How much do the electrons of Xe⁸⁺ repel?

Xe⁸⁺ (palladium-like xenon) has 46 electrons and a fixed nucleus, with H = Σᵢ(−½∇ᵢ² − 54/rᵢ) + W (continuum, nonrelativistic, atomic units), where W sums 1/rᵢⱼ over 1035 pairs. Bound ⟨W⟩ and ⟨Σ1/rᵢ⟩ in an exact ground state, of energy E.

Bounds are rounded outwards (lower ones down, upper ones up). The gap and percentages come from the printed numbers.

The Hartree–Fock determinant [Kr] 4d¹⁰ ¹S gives E ≤ −7217. So for any number t, a lower bound L on H + tW gives, in the ground state, t⟨W⟩ ≥ L − E ≥ L + 7217. Smearing the 46 electrons to Gaussians of width s lowers their repulsion, and their difference from a screening charge (charges q shaped like exp(−r²/a²)) has a positive Coulomb energy. Dropping that square gives Onsager's inequality W ≥ Σᵢu(rᵢ) − D, with u(r) = maxₛ[Σq erf(r/√(a² + s²))/r − 1/(√(2π)s)] and D = ΣΣqq′/√(π(a² + a′²)). That leaves independent electrons, whose lowest levels we add up. At t = 0, (q, a) = (1.8, 0.028), (5.9, 0.081), (17, 0.22), (21.2, 0.67) gives D ≤ 2637.58 (the unrounded sum of self-energies near 46.2, 171, 524, 268 and cross terms near 140, 156, 64.2, 483, 209, 577). At a few radii, with one term for each Gaussian and the smeared electron's self-energy last, adding the terms as rounded:

r | best s | u(r) | screened charge 54 − ru
0.02 | 0.020 | 53 + 78 + 87 + 36 − 20 = 234 | 49.3
0.05 | 0.029 | 33.1 + 69.5 + 85.0 + 35.6 − 13.8 = 209.4 | 43.5
0.1 | 0.045 | 17.9 + 51.5 + 80.1 + 35.4 − 8.9 = 176.0 | 36.4
0.2 | 0.074 | 9.0 + 29.2 + 66.0 + 34.5 − 5.4 = 133.3 | 27.3
0.5 | 0.17 | 3.60 + 11.80 + 33.63 + 29.41 − 2.35 = 76.09 | 16.0
1 | 0.34 | 1.80 + 5.90 + 16.99 + 19.93 − 1.17 = 43.45 | 10.6
2 | 0.82 | 0.90 + 2.95 + 8.49 + 10.52 − 0.49 = 22.37 | 9.3

Lower bounds on the filled levels of −½∇² − 54/r + u are 1s² −1231.13, 2s² −193.45, 2p⁶ −183.45, 3s² −44.07, 3p⁶ −39.64, 3d¹⁰ −31.17, 4s² −11.84, 4p⁶ −10.20, 4d¹⁰ −7.28, so E ≥ −4745.22 − 2637.58 ≥ −7383. That gap, 166 or 2.3% of the upper bound's size, gets divided by t, so t can't be small, while a large t distorts the atom.

The ground state's kinetic energy is |E| (virial theorem), so rescaling it gives the sharper 2|E| − t⟨W⟩ ≤ 2√(|E||L|). As |E| − √(|E||L|) grows with |E| here, 7217 may stand for |E|. The table shows both versions.

t | L | ⟨W⟩, plain | ⟨W⟩, rescaled
−1 | −10389 | ≤ 3172 | ≤ 2884
−0.95 | −10212 | ≤ 3153 | ≤ 2880
−0.7 | −9368 | ≤ 3073 | ≤ 2873
−0.5 | −8742 | ≤ 3050 | ≤ 2904
−0.3 | −8163 | ≤ 3154 | ≤ 3057
−0.2 | −7890 | ≤ 3365 | ≤ 3291
−0.1 | −7631 | ≤ 4140 | ≤ 4083
0.1 | −7149 | ≥ 680 | ≥ 681
0.2 | −6931 | ≥ 1430 | ≥ 1444
0.3 | −6732 | ≥ 1616 | ≥ 1644
0.5 | −6391 | ≥ 1652 | ≥ 1702
0.7 | −6115 | ≥ 1574 | ≥ 1639
1 | −5776 | ≥ 1441 | ≥ 1521

At t = −0.7, with u and D multiplied by 0.3, (q, a) = (1.6, 0.026), (5.1, 0.071), (15, 0.16), (24.2, 0.4) gives 0.3D ≤ 1054.53 (the unrounded sum of self-energies near 11.8, 43.8, 168, 175 and cross terms near 36.5, 50.1, 32.7, 148, 103, 285) and, per electron, the lower bounds 1s² −1376.97, 2s² −302.80, 2p⁶ −299.09, 3s² −119.24, 3p⁶ −117.30, 3d¹⁰ −113.67, 4s² −61.87, 4p⁶ −60.88, 4d¹⁰ −59.08, so H + tW ≥ −8312.88 − 1054.53 ≥ −9368. Hence ⟨W⟩ ≤ 2(7217 − √(7217 × 9368))/(−0.7) ≤ 2873.

At t = 0.5, with u and D multiplied by 1.5, (q, a) = (2.1, 0.03), (7, 0.095), (18.2, 0.3), (10.5, 1.2) gives 1.5D ≤ 2657.82 (the unrounded sum of self-energies near 88.0, 309, 661, 55.0 and cross terms near 250, 215, 31.1, 685, 103, 261) and, per electron, the lower bounds 1s² −1170.71, 2s² −154.64, 2p⁶ −141.46, 3s² −22.24, 3p⁶ −17.27, 3d¹⁰ −8.00, 4s² −1.48, 4p⁶ −0.28, 10 at the edge of the continuum −0.01, so H + tW ≥ −3732.30 − 2657.82 ≥ −6391. Hence ⟨W⟩ ≥ 2(7217 − √(7217 × 6391))/0.5 ≥ 1702.

So 1702 ≤ ⟨W⟩ ≤ 2873, around the determinant's 2506. The width is 47% of that value and 7.1 times the energy gap, and rescaling removed 16% of the plain interval. The virial theorem also gives 54⟨Σ1/rᵢ⟩ = ⟨W⟩ + 2|E|, so ⟨Σ1/rᵢ⟩ is between (1702 + 14434)/54 ≥ 298 and (2873 + 14766)/54 ≤ 327. The determinant has 2 × 53.5 + 2 × 12.3 + 6 × 12.3 + 2 × 4.5 + 6 × 4.4 + 10 × 4.3 + 2 × 1.9 + 6 × 1.8 + 10 × 1.5 ≈ 313, subshell by subshell. The ratio of repulsion to nuclear attraction, ⟨W⟩/(⟨W⟩ + 2|E|), lies between 0.103 and 0.167.